The spin of six strongly repelling electrons on a seven-site cluster with 13 bonds

The seven sites have one orbital each, and the 13 bonds are 1–2–…–7, 1–4, 1–6, 2–4, 2–6, 3–6, 4–6 and 4–7. The Hamiltonian is H = −t Σ hᵢⱼ + U Σ nᵢ↑nᵢ↓, where hᵢⱼ = Σσ (c†ᵢσ cⱼσ + h.c.) hops along a bond. Here t = −1, so energies are in units of |t|.

This finite Hubbard model holds six electrons, and E(S) is its lowest energy with total spin S. Which spin does the ground state have at large U, and from which U on can that be proved?

Each U that suffices for the proof is rounded up, as are bounds marked ≤, and any U up to which a trial state wins is rounded down. Ratios and percentages come from the printed numbers.

The one-electron levels are −2.3863, −1.3511, −1, 0 (twice), 0.5997 and 4.1377. The fully polarized state fills the lowest six, for an energy of −4.1377 at any U. There is one hole, and the product of the matrix elements −t is positive around every loop, so Nagaoka's theorem puts that state among the lowest at U = ∞. Let T be the hopping, P project on states with no doubly occupied site, and Q = 1 − P. At U = ∞ only PTP is left.

S | multiplets in P | in Q | lowest of T | lowest of PTP
0 | 35 | 455 | −9.4748 | −3.3839
1 | 63 | 525 | −8.4748 | −3.8679
2 | 35 | 105 | −7.1237 | −4.0174
3 | 7 | 0 | −4.1377 | −4.1377

The septet wins at U = ∞, and since that state feels no repulsion, its energy E* ≈ −4.1377 is an upper bound at every U. For another spin, let γ be the height of PTP above E*, and κ the depth of T below E*, so that Q(H − E*)Q ≥ U − κ. With B = QTP, the Schur complement shows that this spin lies above E* once U > κ + ‖B(PTP − E*)⁻¹B†‖, and more crudely once U > κ + ‖B‖²/γ. For S = 2 the crude value is about 2.9860 + 20.000/0.1203. Keeping all of QHQ gives the exact U at which the spin passes E*. Each value is rounded up and verified (0.4 s in all), and covers every larger U.

S | κ | γ | ‖B‖² | U that suffices: crude | with the resolvent | with all of QHQ
0 | 5.3371 | 0.7538 | 25.225 | 38.9 | 23.7 | 16.3
1 | 4.3371 | 0.2698 | 24.711 | 96.0 | 33.8 | 27.7
2 | 2.9860 | 0.1203 | 20.000 | 170 | 35.3 | 30.5

So the ground state is a septet for every U ≥ 30.5. The crude test asks for 5.6 times that, and the resolvent for 1.16 times. Trial states show where full polarization fails. Moving the top electron to the lowest orbital with its spin reversed gains 2.9860, and costs U times the double occupancy Σ⟨nᵢ↑⟩⟨nᵢ↓⟩ = 2×0.7952×0.1231 + 0.5975×0.0096 + 2×0.7292×0.2186 + 2×0.6768×0.1535 ≈ 0.728. A Gutzwiller factor g on the doubly occupied amplitudes trades one for the other.

g | ⟨T⟩ − E* ≤ | double occupancy ≤ | beats E* for U <
1 | −2.9860 | 0.72813 | 4.10
0.7 | −2.8112 | 0.56753 | 4.95
0.5 | −2.3136 | 0.40103 | 5.76
0.3 | −1.2132 | 0.19422 | 6.24
0.2 | −0.3905 | 0.09676 | 4.03
0.1 | 0.5560 | 0.02609 | never

The best state with one reversed spin beats E* up to U = 30.4. The threshold for full polarization therefore lies between 30.4 and 30.5. The table's best Gutzwiller state gets to 20% of the latter. Uncertified values of E(S) − E*, for the spins that depend on U, are:

U | S = 0 | S = 1 | S = 2
1 | −3.793 | −3.329 | −2.304
2 | −2.604 | −2.522 | −1.734
5 | −1.278 | −1.131 | −0.758
10 | −0.415 | −0.437 | −0.294
20 | 0.135 | −0.100 | −0.072
50 | 0.500 | 0.119 | 0.047
100 | 0.626 | 0.194 | 0.083

Other electron numbers N < 7 go the same way.

N | E* | other S | κ | γ | ‖B‖² | U with the resolvent | with all of QHQ
2 | −4.0485 (S = 0) | 1 | −0.3111 | 0.3111 | 0.00 | 0 | 0
3 | −5.1632 (S = 1/2) | 3/2 | −0.4258 | 0.4258 | 0.00 | 0 | 0
4 | −4.9141 (S = 0) | 1 | 2.2096 | 0.0910 | 20.11 | 41.9 | 36.8
4 | the same | 2 | −0.1767 | 0.1767 | 0.00 | 0 | 0
5 | −4.7374 (S = 5/2) | 1/2 | 3.7374 | 0.2835 | 23.95 | 37.5 | 31.6
5 | the same | 3/2 | 2.3863 | 0.1070 | 20.88 | 47.6 | 42.9